A strict-correlation bound on the ground state of two dipoles hopping on 5 sites of a square lattice

A finite lattice model has two spin-polarized fermionic dipoles, at most one per site. The sites are A (1,0), B (0,1), C (1,1), D (0,2), E (1,2):

    A
  B C
  D E

The dipolar pair energy 400/r³ is rounded to w = 400, 141, 50, 36 at squared distances r² = 1, 2, 4, 5. An attraction −w to each of B and E (−570 on the site itself) gives the rounded site energies v = A −191, B −711, C −800, D −800, E −711. With n_i counting the particles on site i, the Hamiltonian is Ĥ = T + Σ v_i n_i + W, where W is the total repulsion and T hops with amplitude −t = −100 along the bonds AC, BC, BD, CE, DE. E₀ is its lowest eigenvalue.

Bounds are rounded outwards (lower ones down, upper ones up). Gaps come from the printed numbers.

The pair energies are
    B   C   D   E
A 141 400  36  50
B     400 400 141
C         141 400
D             400

Upper bounds. Without hopping, the best configuration (list of occupied sites) is CD, with repulsion 141 and site energy −1600, so E₀ ≤ −1459. A trial vector from diagonalizing 10 states gives E₀ ≤ −1567.28, with ⟨n⟩ = A 0.03, B 0.08, C 0.89, D 0.91, E 0.08 (rounding makes them total 1.99). Gaps are relative to the 108.28 that hopping gains.

Lower bounds. For any potential u, Ĥ = (T + Σ (v_i + u_i) n_i) + (W − Σ u_i n_i). The first part describes free fermions, and is at least the sum of its lowest filled levels, which are rounded down here. The second is classical, and is at least its minimum over the 10 configurations.
1. Take u = 0. The filled levels sum to −964.52 − 807.95 = −1772.47. The classical minimum is 36, at AD. So E₀ ≥ −1736.47 (gap 156%).
2. Take u = −v, which leaves bare hopping. The filled levels sum to −213.58 − 66.22 = −279.80. The classical minimum is 141 − 1600 = −1459, at CD. So E₀ ≥ −1738.80 (gap 158%).
3. Take the mean field of the trial occupations, Σ_{j≠i} w_ij ⟨n_j⟩, rounded and shifted: u = (213, 545, 13, 0, 542). The filled levels sum to −857.20 − 799.59 = −1656.79. The classical minimum is 141 − 1087 = −946, at BE. So E₀ ≥ −2602.79 (gap 956%).
4. Maximize over u, which is Kohn–Sham theory with the strictly correlated functional, and round: u = (0, 93, 105, 81, 93). The filled levels sum to −871.98 − 716.50 = −1588.48. The classical minimum is 36 − 81 = −45, at AD (tied with BE and CD). So E₀ ≥ −1633.48 (gap 61%).

Before u is rounded, mixtures of the free ground states and of the classical minima share one density, A 0.02, B 0.19, C 0.79, D 0.81, E 0.19 (uncertified). The determinant of the filled levels is itself a trial state, with energy at most −1536.2. The gap of 66.20 has two sources: the trial vector lies 23.71 above step 4's sum of levels and 42.49 above its classical minimum. Eight of the vector's likeliest configurations are
configuration | repulsion W | Σu | W − Σu above its minimum | probability
CD | 141 | 186 | 0 | 0.8048
CE | 400 | 198 | 247 | 0.0435
BC | 400 | 198 | 247 | 0.0428
BD | 400 | 174 | 271 | 0.0387
DE | 400 | 174 | 271 | 0.0386
AD | 36 | 81 | 0 | 0.0265
AE | 50 | 93 | 2 | 0.0028
AB | 141 | 93 | 93 | 0.0022

Changing the hopping, with u optimized anew and each gap relative to that hopping's gain:
t | E₀ ≥, with u = 0 | E₀ ≥, best u | E₀ ≤ | gap
8 | −1566.9 | −1461.92 | −1459.86 | 240%
20 | −1580.0 | −1475.07 | −1464.32 | 202%
80 | −1693.6 | −1589.99 | −1532.81 | 77%
100 | −1736.5 | −1633.48 | −1567.28 | 61%
200 | −1964.7 | −1864.85 | −1778.73 | 27%
300 | −2208.2 | −2110.28 | −2021.06 | 16%